Euler–Rayleigh sums for a finite-range well in three dimensions

(a) A particle in three dimensions has H = p² − λv, with ħ = 1, v = 1 + 2r for r < 1 and v = 0 beyond. Enclose the coupling λ₁ above which it has a negative level with angular momentum ℓ = 3. Also bound the next such coupling λ₂ with the same symmetry.
(b) As in (a), with v = 1 + 2r² in place of 1 + 2r.
(c) As in (a), with v = 1 + 2r⁴ in place of 1 + 2r.

Bounds are rounded outwards (lower ones down, upper ones up). Gaps and percentages come from the rounded numbers as printed.

(a) Writing ψ = r³Yf(r), with Y a spherical harmonic, makes f a radial function in 9 dimensions, with ∇²f = f″ + 8f′/r and weight r⁸. At zero energy f ∝ 1/r⁷ outside, so f′(1) = −7f(1). The regular solution of −∇²f = λvf is Σ(−λ)ᵏfₖ, with f₀ = 1, and each rⁿ in vfₖ puts rⁿ⁺²/((n + 2)(n + 9)) into fₖ₊₁. With cₖ = fₖ(1) + fₖ′(1)/7, Σ(−λ)ᵏcₖ is entire of order ½ and equals Π(1 − λ/λⱼ). Newton's identities give sₖ = Σλⱼ⁻ᵏ, and sₖ^(−1/k) < λ₁ < sₖ₋₁/sₖ.

Order 1:
  f₁ = r²/18 + r³/15
  c₁ = 1/14 + 2/21 = 1/6
  s₁ = c₁ = 1/6
so λ₁ ≥ 6.

Order 2:
  f₂ = r⁴/792 + 2r⁵/675 + r⁶/585
  c₂ = 1/504 + 8/1575 + 1/315 = 43/4200
  s₂ = c₁s₁ − 2c₂ = 1/36 − 43/2100 = 23/3150
so λ₁ ≥ 11.7 and λ₁ ≤ 22.9.

Order 3:
  f₃ = r⁶/61776 + 163r⁷/2910600 + 67r⁸/1053000 + r⁹/42120
  c₃ = 1/33264 + 163/1455300 + 67/491400 + 2/36855 = 75527/227026800
  s₃ = c₁s₂ − c₂s₁ + 3c₃ = 23/18900 − 43/25200 + 75527/75675600 = 1283/2522520
so λ₁ ≥ 12.52 and λ₁ ≤ 14.36.

So 12.52 ≤ λ₁ ≤ 14.36, a gap of 14% of λ₁ itself. Numerically (uncertified) λ₁ ≈ 12.745. On the same scale the lower bounds 6.00, 11.70 and 12.52 miss it by 53%, 8.2% and 1.8%, and the upper bounds 22.90 and 14.36 by 80% and 13%.

Removing the first term from s₂, which works best, gives λ₂ ≥ (23/3150 − 1/14.36²)^(−1/2) ≥ 20.1, against about 35.9 (uncertified).

(b) Order 1:
  f₁ = r²/18 + r⁴/22
  c₁ = 1/14 + 1/14 = 1/7
  s₁ = c₁ = 1/7
so λ₁ ≥ 7.

Order 2:
  f₂ = r⁴/792 + 31r⁶/15444 + r⁸/1320
  c₂ = 1/504 + 31/8316 + 1/616 = 61/8316
  s₂ = c₁s₁ − 2c₂ = 1/49 − 61/4158 = 167/29106
so λ₁ ≥ 13.2 and λ₁ ≤ 24.9.

Order 3:
  f₃ = r⁶/61776 + 7r⁸/185328 + 67r¹⁰/2386800 + r¹²/150480
  c₃ = 1/33264 + 5/61776 + 67/982800 + 1/55440 = 41/207900
  s₃ = c₁s₂ − c₂s₁ + 3c₃ = 167/203742 − 61/58212 + 41/69300 = 617/1697850
so λ₁ ≥ 14.01 and λ₁ ≤ 15.79.

So 14.01 ≤ λ₁ ≤ 15.79, a gap of 13% of λ₁ itself. Numerically (uncertified) λ₁ ≈ 14.206. On the same scale the lower bounds 7.00, 13.20 and 14.01 miss it by 51%, 7.1% and 1.4%, and the upper bounds 24.90 and 15.79 by 75% and 11%.

Removing the first term from s₂, which works best, gives λ₂ ≥ (167/29106 − 1/15.79²)^(−1/2) ≥ 24, against about 43.2 (uncertified).

(c) Order 1:
  f₁ = r²/18 + r⁶/39
  c₁ = 1/14 + 1/21 = 5/42
  s₁ = c₁ = 5/42
so λ₁ ≥ 8.4.

Order 2:
  f₂ = r⁴/792 + 2r⁸/1755 + r¹²/4446
  c₂ = 1/504 + 2/819 + 1/1638 = 11/2184
  s₂ = c₁s₁ − 2c₂ = 25/1764 − 11/1092 = 47/11466
so λ₁ ≥ 15.6 and λ₁ ≤ 29.1.

Order 3:
  f₃ = r⁶/61776 + 283r¹⁰/13127400 + 167r¹⁴/19606860 + r¹⁸/1000350
  c₃ = 1/33264 + 283/5405400 + 167/6535620 + 1/280098 = 43739/392137200
  s₃ = c₁s₂ − c₂s₁ + 3c₃ = 235/481572 − 55/91728 + 43739/130712400 = 109/488775
so λ₁ ≥ 16.49 and λ₁ ≤ 18.39.

So 16.49 ≤ λ₁ ≤ 18.39, a gap of 11% of λ₁ itself. Numerically (uncertified) λ₁ ≈ 16.678. On the same scale the lower bounds 8.40, 15.60 and 16.49 miss it by 50%, 6.5% and 1.1%, and the upper bounds 29.10 and 18.39 by 74% and 10%.

Removing the first term from s₂, which works best, gives λ₂ ≥ (47/11466 − 1/18.39²)^(−1/2) ≥ 29.5, against about 54.1 (uncertified).